Delsarte–Yudin and Cohn–Woo three-point bounds for 39 particles on the sphere S⁶ with the exponential repulsion exp(−3r)

N = 39 classical particles lie on the unit sphere in ℝ⁷, and r is the chord between two. The energy E sums exp(−3r) over all 741 pairs, and E₀ is its minimum.

Bounds are rounded outwards (lower ones down, upper ones up). The percentages that pairs and triples leave or close come from the printed bounds.

Write exp(−3r) as f(t), with t = x·y = 1 − r²/2. The zonal polynomials of S⁶ are P₁ = t, P₂ = (7t² − 1)/6, P₃ = (3t³ − t)/2, P₄ = (33t⁴ − 18t² + 1)/16, P₅ = (143t⁵ − 110t³ + 15t)/48, … By the addition theorem, each structure factor S_k = 1 + (2/39) Σ_pairs P_k(t) is a sum of squares. For h = Σ c_k P_k,
E = 760.5 c₀ − 19.5 h(1) + Σ_pairs (f − h) + 19.5 Σ_(k≥1) c_k S_k,
so E₀ ≥ 760.5 c₀ − 19.5 h(1) if h ≤ f and c₁, c₂, … ≥ 0.

Where should h touch f? The uniform moments are ⟨t^j⟩ = 0, 1/7, 0, 1/21, 0, … If S₁ to S_m vanished, a particle's 38 partners would have Σ t^j = 39⟨t^j⟩ − 1 = −1, 32/7, −1, 6/7, −1, … up to j = m. Rule m, the Gauss or Radau quadrature for these sums, puts w partners at each root t of a polynomial. As f's derivatives are nonnegative, its Hermite interpolant there is an h ≤ f. Each has c_k ≥ 0, and proves E₀ ≥ 19.5 Σ w f. The last column is the rule's own 1 + Σ w P_(m+1)(t), which no real configuration can make negative. All entries are calculated from the unrounded t and w.
m | polynomial | t (w) | f(t) | lower bound | S_(m+1)
1 | 38t + 1 | −1/38 (38) | 0.01359 | 10.07 | −5.3
2 | (t + 1)(259t − 25) | −1 (4.26), 0.097 (33.74) | 0.002479, 0.01773 | 11.86 | −4.8
3 | 217t² + 42t − 25 | −0.450 (15.21), 0.256 (22.79) | 0.006046, 0.02576 | 13.240 | −0.28
4 | (t + 1)(225t² + 34t − 25) | −1 (0.27), −0.417 (15.77), 0.266 (21.97) | 0.002479, 0.006403, 0.02640 | 13.2911 | 1.7
At m = 5, 12t³ + 63t² + 10t − 7 has a root outside (−1, 1). Rule 4 has S₆ = 2.3, S₇ = 0.038, S₈ = 0.76, S₉ = 1.0, S₁₀ = 1.4, and nothing negative up to k = 18, so by duality those degrees add nothing.

For an explicit h of degree 4, round the nodes to −1, −0.4, −0.4, 0.3, 0.3 (doubled where h is tangent). Calculated unrounded and shown to 7 decimals, f's divided differences are
order 0: 0.0024788, 0.0066048, 0.0066048, 0.0287348, 0.0287348
order 1: 0.0068767, 0.0118414, 0.0316142, 0.0728559
order 2: 0.0082744, 0.028247, 0.0589167
order 3: 0.0153635, 0.0438138
order 4: 0.0218848
h = 0.0024788 + 0.0068767(t + 1) + 0.0082744(t + 1)(t + 0.4) + 0.0153635(t + 1)(t + 0.4)² + 0.0218848(t + 1)(t + 0.4)²(t − 0.3)
= 0.0140729 + 0.0304086t + 0.0451204t² + 0.0481908t³ + 0.0218848t⁴
= 0.0215608 + 0.0464722 P₁ + 0.0489065 P₂ + 0.0321272 P₃ + 0.0106108 P₄.
Here f − h = (t + 1)(t + 0.4)²(t − 0.3)² f⁽⁵⁾(ξ)/120 ≥ 0, h(1) = 0.1596775 and E₀ ≥ 13.283.

Could real particles follow rule 4? Call its shells A, B, C. The polynomials ℓ_a = Σ ℓ_ak P_k that are 1 on shell a and 0 on the others are 0.043 + 0.2048 P₁ + 1.1618 P₂, 0.3098 − 1.8423 P₁ − 2.1521 P₂, 0.6472 + 1.6375 P₁ + 0.9903 P₂. Sums of their products would be uniform averages, so a pair in shell c, at t, would carry 39 Σ ℓ_ak ℓ_bk P_k(t)/n_k − ℓ_a(1)δ_bc − ℓ_b(1)δ_ac triangles with the other sides a and b, where n_k = 1, 7, 27 counts harmonics. The table uses the unrounded t and ℓ, and takes each triangle on one of its sides.
ab on c | Gram determinant | count
AA on A | −4 | −1.031
AB on A | −2.009 | 2.695
AC on A | −0.538 | −2.396
BB on A | −0.697 | −8.478
BC on A | −0.023 | 21.548
CC on A | −0.284 | 2.814
BB on B | 0.332 | 3.464
BC on B | 0.674 | 11.446
CC on B | 0.625 | 10.153
CC on C | 0.825 | 13.645
The count is negative for AA on A, AC on A and BB on A. The count is positive, although a negative determinant forbids the triangle, for AB on A, BC on A and CC on A.

For three distinct particles x, y, z let u = x·y, v = x·z, p = y·z − uv and q = (1 − u²)(1 − v²). The zonal polynomials of the azimuths about x become Q₀ = 1, Q₁ = p, Q₂ = (6p² − q)/5, Q₃ = (8p³ − 3pq)/5, Q₄ = (80p⁴ − 48p²q + 3q²)/35, Q₅ = (24p⁵ − 20p³q + 3pq²)/7, … Averaged over triples, M_k[i, j] = 37⟨u^i v^j Q_k⟩ + ⟨u^(i+j) (1 − u²)^k⟩ is positive semidefinite, by the same addition theorem, and the Gram determinant requires q ≥ p². A semidefinite program adds this up to total degree D, and interval arithmetic verifies its bound.
D | moments | nearest shells t (w) with w > 0.06, uncertified | lower bound | seconds
8 | 40 | −1 (0.1), −0.84 (0.4), −0.41 (15.6), 0.27 (21.9) | 13.3006 | 0.2
10 | 66 | −0.79 (0.7), −0.41 (14.5), −0.14 (1.4), 0.27 (21.4) | 13.3088 | 1.1
12 | 101 | −0.87 (0.1), −0.54 (6.6), −0.32 (9.7), 0.11 (1.6), 0.28 (20) | 13.3143 | 4.0
14 | 146 | −0.57 (4.3), −0.37 (10.6), −0.17 (1.5), 0.2 (6.5), 0.29 (15) | 13.3170 | 15
16 | 203 | …, −0.41 (5.9), −0.29 (5.8), 0.15 (2), 0.27 (18.2), 0.36 (1.5) | 13.3174 | 42

The best of 1000 numerical descents has, numerically, 6 kinds of site (16 + 8 + 8 + 4 + 2 + 1), with t from −0.688 to 0.439. Its verified energy gives 13.3174 ≤ E₀ ≤ 13.3769. Random positions average 17.469, so the correlation energy (the amount that the upper bound saves) is 4.092. Pairs alone leave 2.1% of the correlation energy. Triples close 11.1% of that at D = 8, 20.6% at D = 10, 27.0% at D = 12, 30.2% at D = 14 and 30.7% at D = 16, leaving 1.5%.

At D = 10 the gain over pairs (uncertified) falls to 83% without M₀, 18% without M₁, 42% without M₂ and 34% without M₃. It stays above 95% without any one of q ≥ p², M₄ and M₅. At D = 16, S₁ to S₆ are 0, 0.00030, 0, 0.016, 1.9, 1.8 in the relaxed optimum (where 0 means under 10⁻⁴) and 1.0×10⁻⁷, 0.0046, 0.017, 0.040, 2.0, 1.6 in the trial. On the trial, the certificate's slack comes from M₃ (33%), penalized triangles (26%), M₂ (14%), M₀ (10%), M₄ (9%), M₁ (8%) and smaller terms (under 1%). No pair's slack can exceed the gap, so interval bounds on it show that a ground state has every r ≥ 0.17.